Two electrons on a 4-sphere, between two solvable couplings

Two electrons on the surface of a 4-sphere in ℝ⁵ have H = −½(∇₁² + ∇₂²) + V, with V = 20/r along the chord r, for unit radius. For a radius of 20 bohr the energy is E/400 hartree. E is the lowest level of symmetry ¹Fᵉ, whose states are functions of r times (ζ₁z₂ − ζ₂z₁)(ζ₁² − ζ₂²), with ζ = x + iy.

Bounds are rounded outwards (lower ones down, upper ones up), and λ's fraction of the way between the solvable couplings is rounded down. Relative errors come from the printed numbers.

Write the state as f(r) times the free state with orbital momenta 1 and 3. On f, H = 11 + K + V, and means ⟨…⟩ have the weight r⁷(4 − r²)³ on [0, 2]. Here Krᵏ = ¼k(k + 14) rᵏ − k(k + 6) rᵏ⁻². With V = λ/r and ε = E − 11, f = Σcₖrᵏ needs k(k + 6)cₖ = λcₖ₋₁ + [¼(k − 2)(k + 12) − ε]cₖ₋₂, with c₀ = 1.

To end at degree 3 the series needs ε = 51/4, and then c₁ = (1/7)λ, c₂ = −51/64 + (1/112)λ², c₃ = −(311/4032)λ + (1/3024)λ³ and c₄ = 969/10240 − (241/80640)λ² + (1/120960)λ⁴. The largest zero of c₄, λ² = 723/4 + √(84897/4), λ ≈ 18.06752, gives the nodeless ground state f ≈ 1 + 2.581r + 2.118r² + 0.5568r³.

To end at degree 4 the series needs ε = 18, and then c₁ = (1/7)λ, c₂ = −9/8 + (1/112)λ², c₃ = −(59/504)λ + (1/3024)λ³, c₄ = 9/32 − (13/2520)λ² + (1/120960)λ⁴ and c₅ = (43/2640)λ − (139/1108800)λ³ + (1/6652800)λ⁵. The largest zero of c₅, λ² = 417 + √65529, λ ≈ 25.94198, gives likewise f ≈ 1 + 3.706r + 4.884r² + 2.736r³ + 0.5538r⁴.

ε(λ) is concave, being a minimum of linear functions, and λ = 20 lies at least 0.24541 of the way from 18.06752 to 25.94198, so ε ≥ 51/4 + 0.24541 × 21/4 ≥ 14.038. The two exact states, used as trial states, give the tangents 51/4 + 1.93248 × 0.675666 ≤ 14.0558 and 18 − 5.94198 × 0.658572 ≤ 14.0868, whose slopes are their means of 1/r.

At λ = 20 itself, take ε = 13.96, the best from a scan, and stop at degree 4, working with exact coefficients and rounding only for display:
f ≈ 1 + (20/7)r + 2.6989r² + 0.91878r³ + 0.057251r⁴
(K + V − 13.96)f ≈ 0.03330r³ + 0.2313r⁴.
Both are positive, so Barta gives ε ≥ 13.96.
With 14.39 and degree 3:
f ≈ 1 + (20/7)r + 2.6721r² + 0.85337r³
(K + V − 14.39)f ≈ −0.006962r² − 1.400r³.
Their signs differ everywhere, so the mean energy is lower and ε ≤ 14.39.

⟨Krᵏ⟩ = 0 and ⟨r⟩ = 1792/1287 give ⟨r²⟩ = 2, ⟨r³⟩ = 7168/2431, ⟨r⁴⟩ = 40/9, ⟨r⁵⟩ = 28672/4199, ⟨r⁶⟩ = 32/3, ⟨r⁷⟩ = 16384/969 and ⟨r⁸⟩ = 896/33. So Barta's unrounded f has ⟨f²⟩ ≈ 193.46, mean 13.96 + 0.0912088 and variance 0.0005966. The series ends at degree 4 with one change of sign at λ ≈ 12.69, where the second level is therefore at least 18, and it rises with λ, so Temple subtracts 0.0005966/(18 − 14.0512088).

Against the estimate ε ≈ 14.05114569 from 14 powers:
method | ε | relative error
chord | ≥ 14.038 | 0.094%
series of degree 4 | ≥ 13.96 | 0.65%
Temple | ≥ 14.051057 | 0.00063%
better tangent | ≤ 14.0558 | 0.033%
series of degree 3 | ≤ 14.39 | 2.4%
mean of Barta's f | ≤ 14.051209 | 0.00045%
Hence 25.051057 ≤ E ≤ 25.051209.